A two-dimensional donor in a disc with a harmonic potential: hypervirial bounds

In effective atomic units, H = −½∇² − 2/r + 0.03125r² acts in the 2D continuum region r < 4, with ψ = 0 at r = 4. States go as e^(imφ). Use moments of the density to locate E, the second level with m = −1, and its force on the wall at r = R = 4, meaning −∂E/∂R at fixed potential. Levels are counted within that sector.

Bounds, including intermediate ones, are rounded outwards (lower ones down, upper ones up). Gaps come from the printed numbers.

With r = 4x and e = 32E, u = √r × (radial function) obeys −u″ + Qu = eu, where Q = (3/4)/x² − 16/x + 16x². Let ∫u² dx = 1 and w = u′(1)². For g(0) = 0, the commutator with g∂ + ∂g gives ⟨Dg⟩ = g(1)w, where Dg = ½g‴ + 2(e − Q)g′ − Q′g. So
  g = x: w = 2e + 16⟨1/x⟩ − 64⟨x²⟩
  g = x²: w = 4e⟨x⟩ − (3/2)⟨1/x⟩ + 48 − 96⟨x³⟩
  g = x³: w = 6e⟨x²⟩ + 80⟨x⟩ − 128⟨x⁴⟩
  g = x⁴: w = 8e⟨x³⟩ + (15/2)⟨x⟩ + 112⟨x²⟩ − 160⟨x⁵⟩
  g = x⁵: w = 10e⟨x⁴⟩ + 24⟨x²⟩ + 144⟨x³⟩ − 192⟨x⁶⟩
  g = x⁶: w = 12e⟨x⁵⟩ + (105/2)⟨x³⟩ + 176⟨x⁴⟩ − 224⟨x⁷⟩
  g = x⁷: w = 14e⟨x⁶⟩ + 96⟨x⁴⟩ + 208⟨x⁵⟩ − 256⟨x⁸⟩
  g = x⁸: w = 16e⟨x⁷⟩ + (315/2)⟨x⁵⟩ + 240⟨x⁶⟩ − 288⟨x⁹⟩
If Dg > 0 inside and g(1) ≤ 0, the two sides have opposite signs, so no level has that e. Dg is linear in e, so checking two energies excludes all between. The windows below are placed knowing the levels, from local-energy bounds.

g = x − 38x² + 296x³ − 962x⁴ + 1631x⁵ − 1530x⁶ + 755x⁷ − 153x⁸ has g(1) = 0 and
  x·Dg = e(2x − 152x² + 1776x³ − 7696x⁴ + 16310x⁵ − 18360x⁶ + 10570x⁷ − 2448x⁸) + 73 − 1824x + 16465x² − 68664x³ + 158187x⁴ − 234688x⁵ + (573725/2)x⁶ − 349872x⁷ + 342720x⁸ − 193280x⁹ + 44064x¹⁰.
At e = −15 that is 73 − 1854x + 18745x² − 95304x³ + 273627x⁴ − 479338x⁵ + (1124525/2)x⁶ − 508422x⁷ + 379440x⁸ − 193280x⁹ + 44064x¹⁰, which stays above 0.19 on 0 < x < 1, coming closest near x = 0.39.
At e = −12 that is 73 − 1848x + 18289x² − 89976x³ + 250539x⁴ − 430408x⁵ + (1014365/2)x⁶ − 476712x⁷ + 372096x⁸ − 193280x⁹ + 44064x¹⁰, which stays above 0.38 on 0 < x < 1, coming closest near x = 0.67.
This excludes −15 ≤ e ≤ −12.

g = 3x − 70x² + 400x³ − 834x⁴ + 406x⁵ + 1014x⁶ − 1756x⁷ + 1080x⁸ − 243x⁹ has g(1) = 0 and
  x·Dg = e(6x − 280x² + 2400x³ − 6672x⁴ + 4060x⁵ + 12168x⁶ − 24584x⁷ + 17280x⁸ − 4374x⁹) + 153 − 3360x + 25745x² − 83856x³ + 118419x⁴ − 41312x⁵ − 61708x⁶ + 122928x⁷ − 293232x⁸ + 449536x⁹ − 311040x¹⁰ + 77760x¹¹.
At e = −6 that is 153 − 3396x + 27425x² − 98256x³ + 158451x⁴ − 65672x⁵ − 134716x⁶ + 270432x⁷ − 396912x⁸ + 475780x⁹ − 311040x¹⁰ + 77760x¹¹, which stays above 0.49 on 0 < x < 1, coming closest near x = 0.47.
At e = −3 that is 153 − 3378x + 26585x² − 91056x³ + 138435x⁴ − 53492x⁵ − 98212x⁶ + 196680x⁷ − 345072x⁸ + 462658x⁹ − 311040x¹⁰ + 77760x¹¹, which stays above 0.16 on 0 < x < 1, coming closest near x = 0.12.
This excludes −6 ≤ e ≤ −3.

Local-energy bounds show that the second level is the only one between e = −3 and 35, with the next Δ ≈ 49.2 higher. For each degree of g, linear programs extend chains of excluded windows inwards from those two values until the steps become small, each aimed part of the way to the known level and checked exactly. On what is left, any g with g(1) = 1 puts w between the extremes of Dg.
degree | new windows | e ≥ | e ≤ | gap/Δ | w ≥ | w ≤ | seconds
4 | 0 | −3 | 35 | 0.77 | – | – | 0.05
6 | 0 | −3 | 35 | 0.77 | – | – | 0.07
8 | 0 | −3 | 35 | 0.77 | – | – | 0.09
10 | 12 | 7 | 19 | 0.24 | 37 | 60 | 0.4
12 | 17 | 8.4 | 10.8 | 0.049 | 39.2 | 43.8 | 0.6
14 | 17 | 10.01 | 10.68 | 0.014 | 42.2 | 43.6 | 0.8
16 | 8 | 10.14 | 10.57 | 0.0087 | 42.52 | 43.36 | 0.6
The best of these give 0.316 ≤ E ≤ 0.331, and the force w/(2R³) = w/128 lies between 0.3321 and 0.3388.

The eigenfunction has e ≈ 10.47, ⟨1/x⟩ ≈ 2.797, ⟨x⟩ ≈ 0.5445 and ⟨x²⟩ ≈ 0.3521 (uncertified), so the first relation reads w ≈ 20.94 + 44.75 − 22.53 ≈ 43.2.